Ground-state energy in 8 dimensions of matter with the Yukawa repulsion exp(−4r)/r

Identical classical particles lie in 8 dimensions at mean density 1, with the pair energy v(r) = exp(−4r)/r. Bound e₀, the infimum of the energy per particle e over all periodic configurations, with any cell and any number of particles in it.

Bounds are rounded outwards (lower ones down, upper ones up). Gaps come from the printed bounds, and shares of the slack are rounded so that they add up.

The potential is a mixture of Gaussians, v = ∫ exp(−τr²) dμ with dμ = exp(−4/τ) dτ/√(πτ). Each is positive and has a positive transform, so it contributes at least the larger of 0 and [(π/τ)⁴ − 1]/2. So split v at τ = π into the narrow part s and the wide part w, with ŵ(k) = ∫₀^π (π/τ)⁴ exp(−π²k²/τ) dμ. Poisson summation gives
e = b + ½ Σ n s(r) + ½ Σ m ŵ(k),
where n is the mean number of partners at distance r, m ≥ 0 is the Bragg intensity at |k| > 0 (1 for each reciprocal vector of a lattice), and transforms use exp(−2πik·x). Both sums are nonnegative, as in Onsager's argument, so e₀ ≥ b = [ŵ(0) − w(0)]/2 ≈ (1.3178147 − 0.1176853)/2, which rounds down to 0.600064.

Crystals, with both sums taken over all shells and their tails bounded:
crystal | first two r (n) | ½ Σ n s | first two k (m) | ½ Σ m ŵ | e, at most
E₈ | 1.414 (240), 2 (2160) | 0.01101 | 1.414 (240), 2 (2160) | 0.01172 | 0.62280
D₈* | 1.091 (16), 1.542 (368) | 0.02058 | 1.297 (112), 1.834 (1136) | 0.01832 | 0.63897
D₈ | 1.297 (112), 1.834 (1136) | 0.017086 | 1.091 (16), 1.542 (368) | 0.022297 | 0.63945
A₈* | 1.082 (18), 1.431 (72) | 0.02411 | 1.233 (72), 1.743 (756) | 0.02234 | 0.64652
A₈ | 1.233 (72), 1.743 (756) | 0.02074 | 1.082 (18), 1.431 (72) | 0.02618 | 0.64699
ℤ⁸ | 1 (16), 1.414 (112) | 0.04120 | 1 (16), 1.414 (112) | 0.04506 | 0.68633
Carried to more digits, the first has e ≤ 0.622797277.

The sums can't both be small. For any radial Schwartz function g, Σ n g(r) − Σ m ĝ(k) = ĝ(0) − g(0), so g ≤ s and ĝ ≥ −ŵ give Cohn and Kumar's bound e₀ ≥ b + [ĝ(0) − g(0)]/2. One shell, the same in r and k, satisfies this identity for every cubic in x = πr² times e⁻ˣ if x² − 9x + 15 = 0 and n = m = eˣ/((1/2)x − 1). The larger root is x = 6.791, so r = 1.4703 and n = 371.5. A cubic can thus gain at most (371.5/2)(5.042×10⁻⁵ + 5.347×10⁻⁵), which rounds up to 0.0193. With x = πr² and y = πk², the transform takes x, x², x³ times e⁻ˣ to 4 − y, 20 − 10y + y², 120 − 90y + 18y² − y³ times e⁻ʸ. So
g = (−0.021 + 0.000892x + 0.00512x² − 0.000564x³) e⁻ˣ has
ĝ = (0.017288 − 0.001332y − 0.005032y² + 0.000564y³) e⁻ʸ.
Interval arithmetic proves both inequalities for this pair, which gains 0.019144: e₀ ≥ 0.6192.

Optimized polynomials, verified in the same way. Gaps are relative to the correlation energy, 0.09065, by which the upper bound undercuts the 0.71345 of uncorrelated particles. The shells (uncertified) are the first with a weight over 0.001 in the relaxed optimum, the cheapest n, m ≥ 0 that obey Poisson's formula to that degree. No configuration need have them.
degree | r (n) | k (m) | lower bound | gap | seconds
3 | 1.47 (372) | 1.47 (372) | 0.61936 | 3.8% | 0.06
7 | 1.425 (262), 2.075 (3546) | 1.425 (262), 2.075 (3546) | 0.622167 | 0.70% | 0.07
11 | 1.417 (245), 2.02 (2488) | 1.417 (245), 2.02 (2488) | 0.622649 | 0.16% | 0.08
19 | 1.414 (240), 2.002 (2187) | 1.414 (240), 2.002 (2187) | 0.6227862 | 0.012% | 0.1
31 | 1.414 (240), 2 (2161) | 1.414 (240), 2 (2161) | 0.622796847 | 0.00047% | 0.2
So 0.622796847 ≤ e₀ ≤ 0.622797277. Cohn, Kumar, Miller, Radchenko and Viazovska proved the E₈ lattice optimal for every Gaussian, so it is the true ground state here.

On the E₈ crystal, the slack n (s − g)/2 or m (ŵ + ĝ)/2 of the last g is shared as under 0.1% at r = 1.414, under 0.1% at r = 2, 0.2% at r = 2.449, under 0.1% at k = 1.414, 0.1% at k = 2, 0.2% at k = 2.449 and 99.5% farther out.

With the g of degree 31, Σ n (s − g) is at most twice the gap of 4.30×10⁻⁷ in any configuration at least as good as the best crystal here. For r ≤ 1.15, s − g ≥ 0.0006, so a particle averages at most 0.0015 partners there, where an ideal gas has 12. For r ≤ 1.25, s − g ≥ 0.00012, so a particle averages at most 0.0072 partners there, where an ideal gas has 24. For 1.55 ≤ r ≤ 1.75, s − g ≥ 3.5×10⁻⁶, so a particle averages at most 0.25 partners there, where an ideal gas has 222.